Ising model on the garnet lattice, with J₁, J₂, J₃, J₄ and h

The infinite garnet lattice has sites (0,2,−3), (−1,0,−2), (3,0,−2), (0,−2,−1), (2,−3,0), (−2,−1,0), (2,1,0), (−2,3,0), (0,2,1), (−3,0,2), (1,0,2), (0,−2,3), repeated with periods (4,4,4), (4,−4,4) and (−4,4,4), with metric R² = x² + y² + z². Each site has a spin σ = ±1, and H = Σ J σᵢσⱼ − Σ h σᵢ, counting each pair once, with couplings labelled by symmetry class.

class | R² | example | pairs per site
1 | 6 | (2,1,0) to (0,2,1) | 2
2 | 14 | (−2,−1,0) to (0,2,1) | 4
3 | 16 | (2,−3,0) to (2,1,0) | 1
4 | 20 | (−2,−1,0) to (2,1,0), ends share no class-1 neighbours | 2

Bound the ground-state energy per site, E₀, for (J₁, J₂, J₃, J₄, h) = (8, −1, 2, 1, 9), (5, 5, −3, 2, 54), (5, 1, −1, 2, 13) and (12, 2, 4, 1, 28).

With spatial averages M = ⟨σ⟩ and C = ⟨σᵢσⱼ⟩, the energy per site is E = 2J₁C₁ + 4J₂C₂ + J₃C₃ + 2J₄C₄ − hM. An inequality that holds in every state of a small cluster can be averaged over all the cluster's symmetry images. That makes it a linear constraint on these moments in any configuration, periodic or not. Below, a, b, c, … are the values on a cluster's sites, in order, and brackets give the classes of their pairs. Each step adds a constraint that the last optimum violates, and minimizes E again. The steps were picked from a wider search, with the final certificate known.

For (8, −1, 2, 1, 9), E = −9M + 16C₁ − 4C₂ + 2C₃ + 2C₄. Term by term, E ≥ −33 at the moments (M, C₁, C₂, C₃, C₄) = (1, −1, 1, −1, −1).
On the pair a (2,1,0), b (0,2,1) [in class 1], L₁ = ⟨(1−a)(1−b)⟩ = 1 − 2M + C₁ ≥ 0. It was −2 at the last optimum; now linear programming gives E ≥ −24 at (0, −1, 1, −1, −1).
On the equilateral triangle a (2,1,0), b (0,2,1), c (1,0,2) [all pairs in class 1], ⟨(a+b+c)²⟩ = 3 + 6C₁ ≥ 1, as the sum is odd, so L₂ = 1 + 3C₁ ≥ 0. It was −2; now E ≥ −49/3 at (1/3, −1/3, 1, −1, −1).
On (−2,−1,0), (2,1,0) [in class 4], L₃ = ⟨(1−a)(1−b)⟩ = 1 − 2M + C₄ ≥ 0. It was −2/3; now E ≥ −15 at (1/3, −1/3, 1, −1, −1/3).
On (2,−3,0), (2,1,0) [in class 3], L₄ = ⟨(1−a)(1−b)⟩ = 1 − 2M + C₃ ≥ 0. It was −2/3; now E ≥ −41/3 at (1/3, −1/3, 1, −1/3, −1/3).
On (−2,−1,0), (0,2,1), (1,0,2) [bc in class 1; ab, ac in 2], (b+c−a)² ≥ 1 gives L₅ = 1 + C₁ − 2C₂ ≥ 0. It was −4/3; now E ≥ −11 at (1/3, −1/3, 1/3, −1/3, −1/3).
The certificate is E + 11 = (1/2)L₁ + (9/2)L₂ + 2L₃ + 2L₄ + 2L₅, in which no term is negative. From above, a search of periodic cells suggests σ = −1 only where 3x + z ≡ 5, 7 mod 8 (12-site cell). Per cell 16 of 24, 16 of 48, 8 of 12 and 16 of 24 pairs are antiparallel, which matches the optimum, so E₀ = −11.
Relative to the ordering energy (a uniformly random configuration’s energy minus this one’s), 11, the gap went 200%, 118%, 48%, 36%, 24%, 0, and dropping one constraint reopens it to 6.1% (L₁), 82% (L₂), 12% (L₃), 12% (L₄) or 24% (L₅). For general couplings the multipliers are (h − 2J₃ − 4J₄)/2 on L₁, (4J₁ + 4J₂ + 2J₃ + 4J₄ − h)/6 on L₂, 2J₄ on L₃, J₃ on L₄ and −2J₂ on L₅. Varying h alone, the proof holds for 8 ≤ h ≤ 36. Below 8 the structure is beaten by σ = −1 only at (3,0,−2), (0,−2,−1), (−2,−1,0), (2,5,0), (1,0,2), (0,2,5), with periods (4,4,4), (4,−4,4), (−4,4,4) (12-site cell), with moments (0, −1/3, 1/3, −1, −1). Above 36 it is beaten by σ = +1 everywhere, with moments (1, 1, 1, 1, 1).

For (5, 5, −3, 2, 54), E = −54M + 10C₁ + 20C₂ − 3C₃ + 4C₄. With L₁ to L₅, E ≥ −63 at (1, 1, −1, 1, 1).
On (−2,−1,0), (0,2,1) [in class 2], L₆ = ⟨(1−a)(1−b)⟩ = 1 − 2M + C₂ ≥ 0. It was −2; now E ≥ −97/3 at (1/3, −1/3, −1/3, 1, −1/3).
On the tetrahedron a (−1,0,−2), b (−2,−1,0), c (2,1,0), d (0,2,1) [ab, cd in 1; ac, ad, bd in 2; bc in 4], ⟨(a+b+c+d−1)²⟩ = 5 − 8M + 4C₁ + 6C₂ + 2C₄ ≥ 1, so L₇ = 2 − 4M + 2C₁ + 3C₂ + C₄ ≥ 0. It was −4/3; now E ≥ −30 at (1/2, 0, 0, 1, 0).
On a (−1,0,−2), b (−2,−1,0), c (2,1,0), d (0,2,1), e (1,0,2) [ab, cd, ce, de in 1; ac, ad, bd, be in 2; ae, bc in 4], ⟨(a+b+c+d+e−2)²⟩ = 9 − 20M + 8C₁ + 8C₂ + 4C₄ ≥ 1, so L₈ = 2 − 5M + 2C₁ + 2C₂ + C₄ ≥ 0. It was −1/2; now E ≥ −143/5 at (3/5, 1/5, 1/5, 1, 1/5).
On the octahedron a (−1,0,−2), b (0,−2,−1), c (−2,−1,0), d (2,1,0), e (0,2,1), f (1,0,2) [ab, ac, bc, de, df, ef in 1; ad, ae, bd, bf, ce, cf in 2; af, be, cd in 4], ⟨(a+b+c+d+e+f−3)²⟩ = 15 − 36M + 12C₁ + 12C₂ + 6C₄ ≥ 1, so L₉ = 7 − 18M + 6C₁ + 6C₂ + 3C₄ ≥ 0. It was −4/5; now E ≥ −83/3 at (2/3, 1/3, 1/3, 1, 1/3).
The certificate is E + 83/3 = 3L₁ + (1/2)L₃ + 13L₆ + (7/6)L₉ + 3(1 − C₃). Take σ = −1 only where x ≡ 1 mod 4 (12-site cell). Per cell 8 of 24, 16 of 48, 0 of 12 and 8 of 24 pairs are antiparallel, which matches the optimum, so E₀ = −83/3.
Relative to the ordering energy, 83/3, the gap went 128%, 17%, 8.4%, 3.4%, 0, and dropping one constraint reopens it to 4.0% (L₁), 2.4% (L₃), 40% (L₆) or 3.4% (L₉). As C₄ = 1/3 − L₁ + (1/2)L₃ − L₆ + (1/6)L₉, any configuration within ε of E₀ has 1/3 − (1/3)ε ≤ C₄ ≤ 1/3 + ε.

For (5, 1, −1, 2, 13), E = −13M + 10C₁ + 4C₂ − C₃ + 4C₄. With L₁ to L₉, E ≥ −134/15 at (1/15, −1/3, −1/15, 1, −13/15).
On the sites of L₉, ⟨(a+b+c+d+e+f−1)²⟩ = 7 − 12M + 12C₁ + 12C₂ + 6C₄ ≥ 1, so L₁₀ = 1 − 2M + 2C₁ + 2C₂ + C₄ ≥ 0. It was −4/5; now E ≥ −26/3 at (1/3, −1/3, 1/3, 1, −1/3).
On a (−1,0,−2), b (3,0,−2), c (0,−2,−1), d (2,−3,0), e (2,1,0), f (0,2,1), g (1,0,2), add these lines, whose means follow the arrows:
  2(be + cd) + ac + eg + fg → 7C₁
  −(ae + cg + dg) − 2(bc + bd + ce) → −9C₂
  −ab − 2de → −3C₃
  ad − bf → 0, in a further class 5, with R² = 22
Over 2⁷ states the least sum is −5, so L₁₁ = 5 + 7C₁ − 9C₂ − 3C₃ ≥ 0. It was −10/3; now E ≥ −68/9 at (1/3, −1/3, 1/3, −1/9, −1/3).
The certificate is E + 68/9 = (2/3)L₁ + (1/2)L₃ + (11/36)L₉ + (31/12)L₁₀ + (1/3)L₁₁. Take σ = −1 only at (1,0,−6), (0,2,−3), (3,0,−2), (−2,−1,0), (2,5,0), (0,2,1), (0,−2,3), (−2,1,4), (2,3,4), (3,0,6), (0,−2,7), (1,0,10), with periods (8,0,0), (0,8,0), (4,4,12) (36-site cell). Per cell 48 of 72, 48 of 144, 20 of 36 and 48 of 72 pairs are antiparallel, which matches the optimum, so E₀ = −68/9.
Relative to the ordering energy, 68/9, the gap went 18%, 15%, 0, and dropping one constraint reopens it to 2.5% (L₃), 18% (L₁₀) or 15% (L₁₁). Dropping just L₁ or L₉ costs nothing. The simpler choice of σ = −1 only where 3x + z ≡ 5, 7 mod 8 (12-site cell) has moments (1/3, −1/3, 1/3, −1/3, −1/3), so the certificate's nonzero term is L₁₁ = 2/3, and it lies (1/3)·(2/3) = 2/9 above the lower bound.

For (12, 2, 4, 1, 28), E = −28M + 24C₁ + 8C₂ + 4C₃ + 2C₄. With L₁ to L₁₁, E ≥ −58/3 at (1/3, −1/3, −1/3, −1/3, 1).
On the tetrahedron a (0,−2,−1), b (2,−3,0), c (2,1,0), d (1,0,2) [ab, cd in 1; ac, ad, bd in 2; bc in 3], ⟨(a+b+c+d−1)²⟩ = 5 − 8M + 4C₁ + 6C₂ + 2C₃ ≥ 1, so L₁₂ = 2 − 4M + 2C₁ + 3C₂ + C₃ ≥ 0. It was −4/3; now E ≥ −158/9 at (1/3, −1/3, 1/9, −1/3, 1/9).
On a cluster of 10 sites, optimized weights (not listed), checked on all 2¹⁰ states, give L₁₃ = 12 − 24M + 12C₁ + 12C₂ + 5C₃ − C₄ ≥ 0. It was −4/9; now E ≥ −122/7 at (1/3, −1/3, 1/7, −1/3, 1/21).
The certificate is E + 122/7 = (40/7)L₁ + (24/7)L₂ + (18/7)L₄ + (16/7)L₁₀ + (2/7)L₁₃. Take σ = −1 only at (1,0,−6), (−1,4,−6), (−2,1,−4), (2,3,−4), (3,0,−2), (5,4,−2), (0,−2,−1), (0,2,1), (5,0,2), (3,4,2), (2,−1,4), (−2,5,4), (−1,0,6), (1,4,6), (4,2,7), (4,−2,9), with periods (8,0,0), (0,8,0), (0,0,16) (48-site cell). Per cell 64 of 96, 80 of 192, 32 of 48 and 48 of 96 pairs are antiparallel, and the moments are (1/3, −1/3, 1/6, −1/3, 0), so −122/7 ≤ E₀ ≤ −52/3. The gap, (2/7)·(1/3) = 2/21, comes from L₁₃ = 1/3. The search did not close it.
Relative to the ordering energy, 52/3, the gap went 12%, 1.3%, 0.55%, and dropping one constraint widens it to 2.2% (L₁), 19% (L₂), 8.5% (L₄) or 1.3% (L₁₃). Dropping just L₁₀ costs nothing. The simpler choice of σ = −1 only where 3x + z ≡ 5, 7 mod 8 (12-site cell) has moments (1/3, −1/3, 1/3, −1/3, −1/3), so the certificate's nonzero term is L₁₃ = 8/3, and it lies (2/7)·(8/3) = 16/21 above the lower bound.

The searches whose results were kept took 1 s.